A sum of squares for the transverse-field Ising model on an infinite sawtooth chain

Each site has a spin ½ with Pauli matrices X, Y, Z, and a string is a product of these. H is the sum of h over all shifts of the site numbers by multiples of 2. Enclose the ground-state energy per cell, e₀, for
  (a) h = 3Z₁Z₂ + 2Z₁Z₃ + 3Z₂Z₃ − 2X₁ − 4X₂
  (b) h = 3Z₁Z₂ + 3Z₁Z₃ + 3Z₂Z₃ − 5X₁ − 5X₂
  (c) h = 3Z₁Z₂ + 3Z₁Z₃ + Z₂Z₃ − X₁ − 3X₂

Bounds are rounded outwards (lower ones down, upper ones up). Unless stated otherwise, percentages come from the rounded numbers as printed.

(a) Giving each term its own lowest eigenvalue, e₀ ≥ −14. The aim is to write the energy as a constant plus squares A†A, whose means cannot be negative. H is unchanged by shifts. Average the ground state over them, and write ≃ between operators that then have equal means. In A†A, two strings with real coefficients leave a cross term only if they commute, and a relative factor i reverses that. Take
  A₁ = 9 + 4Z₁Z₂ + 5Z₂Z₃ − 8X₂ − iZ₂Y₃
    A₁†A₁ = 187 + 72Z₁Z₂ + 90Z₂Z₃ − 144X₂ + 40Z₁Z₃ − 10X₃ + 16Y₂Y₃ ≃ 187 + 72Z₁Z₂ + 90Z₂Z₃ − 144X₂ + 40Z₁Z₃ − 10X₁ + 16Y₂Y₃
  A₂ = 3 − 4X₃ + iY₂Z₃ + 2iY₃Z₄ + 2iY₃Z₅
    A₂†A₂ = 34 − 24X₃ − 8Y₂Y₃ + 16Z₃Z₄ + 16Z₃Z₅ + 8Z₄Z₅ ≃ 34 − 24X₁ − 8Y₂Y₃ + 16Z₁Z₂ + 16Z₁Z₃ + 8Z₂Z₃
Let W = A₁†A₁ + 2A₂†A₂, and compare it with the energy term by term:
operator | coefficient in W | in 36h
Z₁Z₂ | 72 + 2·16 = 104 | 108
Z₁Z₃ | 40 + 2·16 = 72 | 72
Z₂Z₃ | 90 + 2·8 = 106 | 108
X₁ | −10 + 2·(−24) = −58 | −72
X₂ | −144 | −144
Y₂Y₃ | 16 + 2·(−8) = 0 | 0
1 | 187 + 2·34 = 255 | 0
So 36h ≃ W − 255 + 4Z₁Z₂ + 2Z₂Z₃ − 14X₁. As ⟨W⟩ ≥ 0 and no string's mean exceeds 1 in size, e₀ ≥ (−255 − 4 − 2 − 14)/36 = −275/36 ≥ −7.6389.

For an upper bound, start from the state with X₁ = X₂ = 1, repeated every two sites. With c = cos θ and s = sin θ, U = exp(iθG/2) has U†PU = cP + i·sPG if P anticommutes with G. Apply U, with all its repeats, in turn for
  G = Y₁Z₂, c₁ = 15/17, s₁ = −8/17
  G = Y₂Z₃, c₂ = 12/13, s₂ = −5/13
Only products of the fixed strings have nonzero means in the starting state, so ⟨Z₁Z₂⟩ = s₁c₂ = −96/221, ⟨Z₁Z₃⟩ = 0, ⟨Z₂Z₃⟩ = c₁s₂ = −75/221, ⟨X₁⟩ = ⟨X₂⟩ = c₁c₂ = 180/221. This gives ⟨h⟩ = 3·(−96/221) + 3·(−75/221) − 2·(180/221) − 4·(180/221) = −1593/221 ≤ −7.2081.

Hence −7.6389 ≤ e₀ ≤ −7.2081, a gap of 6.0% of the trial energy's depth below the spectrum's mean (at 0). A ring of 12 sites gives −7.280 (uncertified). Of the unrounded lower bound's slack in that ring, in shares rounded to add up, the squares in turn hold 26%, 25%, and the leftover terms 49%.

(b) Term by term, e₀ ≥ −19. Average as before. Take
  A₁ = Z₁ − 2Z₃ − 8Z₄ − 4Z₅ + 7iY₄ + 2iY₅
    A₁†A₁ = 138 − 4Z₁Z₃ − 16Z₁Z₄ − 8Z₁Z₅ + 32Z₃Z₄ + 16Z₃Z₅ + 64Z₄Z₅ − 112X₄ − 16X₅ + 28Y₄Y₅ ≃ 138 + 12Z₁Z₃ − 16Z₁Z₄ − 8Z₁Z₅ + 32Z₁Z₂ + 64Z₂Z₃ − 112X₂ − 16X₁ + 28Y₂Y₃
  A₂ = 4Z₁ + 10Z₃ + 4Z₄ + 2Z₅ + 3iY₂ − 9iY₃
    A₂†A₂ = 226 + 80Z₁Z₃ + 32Z₁Z₄ + 16Z₁Z₅ + 80Z₃Z₄ + 40Z₃Z₅ − 180X₃ + 16Z₄Z₅ − 54Y₂Y₃ ≃ 226 + 120Z₁Z₃ + 32Z₁Z₄ + 16Z₁Z₅ + 80Z₁Z₂ − 180X₁ + 16Z₂Z₃ − 54Y₂Y₃
Let W = 2A₁†A₁ + A₂†A₂:
operator | in W | in 48h
Z₁Z₂ | 2·32 + 80 = 144 | 144
Z₁Z₃ | 2·12 + 120 = 144 | 144
Z₂Z₃ | 2·64 + 16 = 144 | 144
X₁ | 2·(−16) − 180 = −212 | −240
X₂ | 2·(−112) = −224 | −240
Z₁Z₄ | 2·(−16) + 32 = 0 | 0
Z₁Z₅ | 2·(−8) + 16 = 0 | 0
Y₂Y₃ | 2·28 − 54 = 2 | 0
1 | 2·138 + 226 = 502 | 0
So 48h ≃ W − 502 − 28X₁ − 16X₂ − 2Y₂Y₃. Thus e₀ ≥ (−502 − 28 − 16 − 2)/48 = −137/12 ≥ −11.4167.

For an upper bound, start from the state with X₁ = X₂ = 1, repeated every two sites. Apply U, with all its repeats, in turn for
  G = Y₂Z₃, c₁ = 24/25, s₁ = −7/25
  G = Z₁Y₂, c₂ = 24/25, s₂ = −7/25
Then ⟨Z₁Z₂⟩ = c₁s₂ = −168/625, ⟨Z₁Z₃⟩ = 0, ⟨Z₂Z₃⟩ = s₁c₂ = −168/625, ⟨X₁⟩ = ⟨X₂⟩ = c₁c₂ = 576/625. This gives ⟨h⟩ = 3·(−168/625) + 3·(−168/625) − 5·(576/625) − 5·(576/625) = −10.8288.

Hence −11.4167 ≤ e₀ ≤ −10.8288, a gap of 5.4% of the trial energy's depth below the spectrum's mean (at 0). A ring of 12 sites gives −11.021. The squares hold 14%, 59%, and the leftover terms 27%.

(c) Term by term, e₀ ≥ −11. Average as before. Take
  A₁ = 10 + 4Z₁Z₂ + 5Z₁Z₃ − 2X₁ − 2X₂ + 2iY₂Z₃ − iY₃Z₅
    A₁†A₁ = 154 + 80Z₁Z₂ + 100Z₁Z₃ − 40X₁ − 40X₂ + 48Z₂Z₃ − 4Z₁X₂Z₃ − 10Z₁X₃Z₅ + 8X₁X₂
  A₂ = 4 + 2Z₁Z₂ − 3X₂
    A₂² = 29 + 16Z₁Z₂ − 24X₂
  A₃ = 1 + Z₃Z₅ − 4X₃ + X₄ + 5iZ₁Y₃
    A₃†A₃ = 44 + 2Z₃Z₅ − 8X₃ + 2X₄ + 2Z₃X₄Z₅ + 10Z₁X₃Z₅ − 8X₃X₄ + 40Z₁Z₃ ≃ 44 + 42Z₁Z₃ − 8X₁ + 2X₂ + 2Z₁X₂Z₃ + 10Z₁X₃Z₅ − 8X₁X₂
Let W = A₁†A₁ + 4A₂² + A₃†A₃:
operator | in W | in 48h
Z₁Z₂ | 80 + 4·16 = 144 | 144
Z₁Z₃ | 100 + 42 = 142 | 144
Z₂Z₃ | 48 | 48
X₁ | −40 − 8 = −48 | −48
X₂ | −40 + 4·(−24) + 2 = −134 | −144
Z₁X₂Z₃ | −4 + 2 = −2 | 0
Z₁X₃Z₅ | −10 + 10 = 0 | 0
X₁X₂ | 8 − 8 = 0 | 0
1 | 154 + 4·29 + 44 = 314 | 0
So 48h ≃ W − 314 + 2Z₁Z₃ − 10X₂ + 2Z₁X₂Z₃. Thus e₀ ≥ (−314 − 2 − 10 − 2)/48 = −41/6 ≥ −6.8334.

For an upper bound, start from the uniform mixture with Z₁Z₂ = Z₁Z₃ = −1, repeated every two sites. Apply U, with all its repeats, for
  G = Z₁Y₂, c₁ = 3/5, s₁ = 4/5
Then ⟨Z₁Z₂⟩ = −c₁ = −3/5, ⟨Z₁Z₃⟩ = −1, ⟨Z₂Z₃⟩ = c₁ = 3/5, ⟨X₁⟩ = 0, ⟨X₂⟩ = s₁ = 4/5. This gives ⟨h⟩ = 3·(−3/5) + 3·(−1) + 3/5 − 3·(4/5) = −33/5 = −6.6.

Hence −6.8334 ≤ e₀ ≤ −6.6, a gap of 3.5% of the trial energy's depth below the spectrum's mean (at 0). A ring of 12 sites gives −6.687. The squares hold 28%, 11%, 31%, and the leftover terms 30%.